Exactly solvable pieces for the spin-1/2 Heisenberg model on the doubly decorated square lattice, J = (1, 1/3)

Spins 1/2 sit on the infinite square lattice with two extra sites in a row on every bond. Its 2D cell has five sites (A, B1 to B4), and B2(−1,0) is B2 shifted by (−1,0) cells. Each cell's six bonds form two symmetry classes:
class 1, J₁ = 1: A–B1, A–B2, A–B3, A–B4 (making four-arm stars)
class 2, J₂ = 1/3: B1–B2(−1,0), B3–B4(0,−1) (making dimers)
H = Σ J Sᵢ·Sⱼ counts each bond once, with ħ = 1. Bound the ground-state energy per site, e.

Decimal bounds are rounded outwards (lower ones down, upper ones up). Gaps and percentages come from the printed numbers.

Let cₖ be the mean of ⟨S·S⟩ over class k. The classes have 4/5 and 2/5 bonds per site, so e = (4/5)c₁ + (2/15)c₂. An operator inequality on a small piece, averaged over its symmetry copies, constrains c₁ and c₂ in any state. Minimizing e under such constraints gives a lower bound. A piece's sites are numbered as listed, and a sum of spins shares its letter with its quantum number.

Single bonds allow −3/4 ≤ c₁, c₂ ≤ 1/4, so e ≥ −7/10, with the optimum c = (−3/4, −3/4).

Stars.
(a) On the two-arm star {B1, A, B2(−1,0)}, K = S₂+S₃ and T = S₁+K give S₁·K = (1/2)T(T+1) − (1/2)K(K+1) − 3/8, with minimum −1 at (K, T) = (1, 1/2) (next 0 at (0, 1/2), then 1/2 at (1, 3/2)). Its bonds 1–2 (class 1) and 1–3 (class 2) give c₁ + c₂ ≥ −1, which the last optimum's −3/2 violates.
(b) On the four-arm star {A, B1, B2, B3, B4}, K = S₂+S₃+S₄+S₅ and T = S₁+K give S₁·K = (1/2)T(T+1) − (1/2)K(K+1) − 3/8, with minimum −3/2 at (K, T) = (2, 3/2) (next −1 at (1, 1/2), then 0 at (0, 1/2)). Its four bonds of class 1 give 4c₁ ≥ −3/2, which the last optimum's −3 violates.
By (a) and (b), e = (2/15)(c₁ + c₂) + (1/6)(4c₁) ≥ −2/15 − 1/4 = −23/60, now at c = (−3/8, −5/8).

Trial states give upper bounds.
Put B1, B2, B3 and B4 down and A up, reversing with each step along the first or second axis. Then 4 of 4 and 2 of 2 bonds are antiparallel, so c = (−1/4, −1/4) and e ≤ −7/30 < −0.2333.
On each antiparallel bond, with i up and j down, now apply exp(−2iθ SˣᵢSʸⱼ), and write s = sin θ, u = cos θ. These gates commute, and a partner of spin S shortens a site's mean spin by u^(2S). Summing 2S over a site's partners gives m = 4 (A) and 2 (B1, B2, B3, B4). With g = uᵐ⁻¹, a gated bond's ⟨S·S⟩ is multiplied by gᵢgⱼ + s(gᵢ + gⱼ):
  c₁ = −(1/4)u⁴ − (1/4)su − (1/4)su³
  c₂ = −(1/4)u² − (1/2)su
At s = 0.38, c ≈ (−0.3461, −0.3896) and e ≤ −0.3288.
Or isolate the four-arm star {A, B1, B2, B3, B4}, repeated in every cell. Rotation-averaged ground states make all other bonds vanish. On {A, B1, B2, B3, B4}, the levels are those of (b). So e ≤ (−3/2)/5 = −3/10 = −0.3.

Each row keeps the pieces above it, except in the last column. Gaps run from the exact fractions above to the −0.3288 of the gated state, relative to its magnitude.
pieces added | inequalities kept for these pieces (the strongest for each left side) | e ≥ | gap | e ≥ from these and single bonds
single bonds | 4 | −0.7000 | 113% | −0.7000
stars | 2 | −0.3834 | 17% | −0.3834

So −0.3834 ≤ e ≤ −0.3288. The gated state leaves slack 0.2643 in (a) and 0.1156 in (b). Multiplied by 2/15 and 1/6, that is 65% and 35% of the gap of 0.0546. With e ≤ −0.3288, the inequalities above force −0.375 ≤ c₁ ≤ −0.293; −0.707 ≤ c₂ ≤ −0.216. Separable pairs have c₁ ≥ −1/4, so there are entangled bonds in class 1.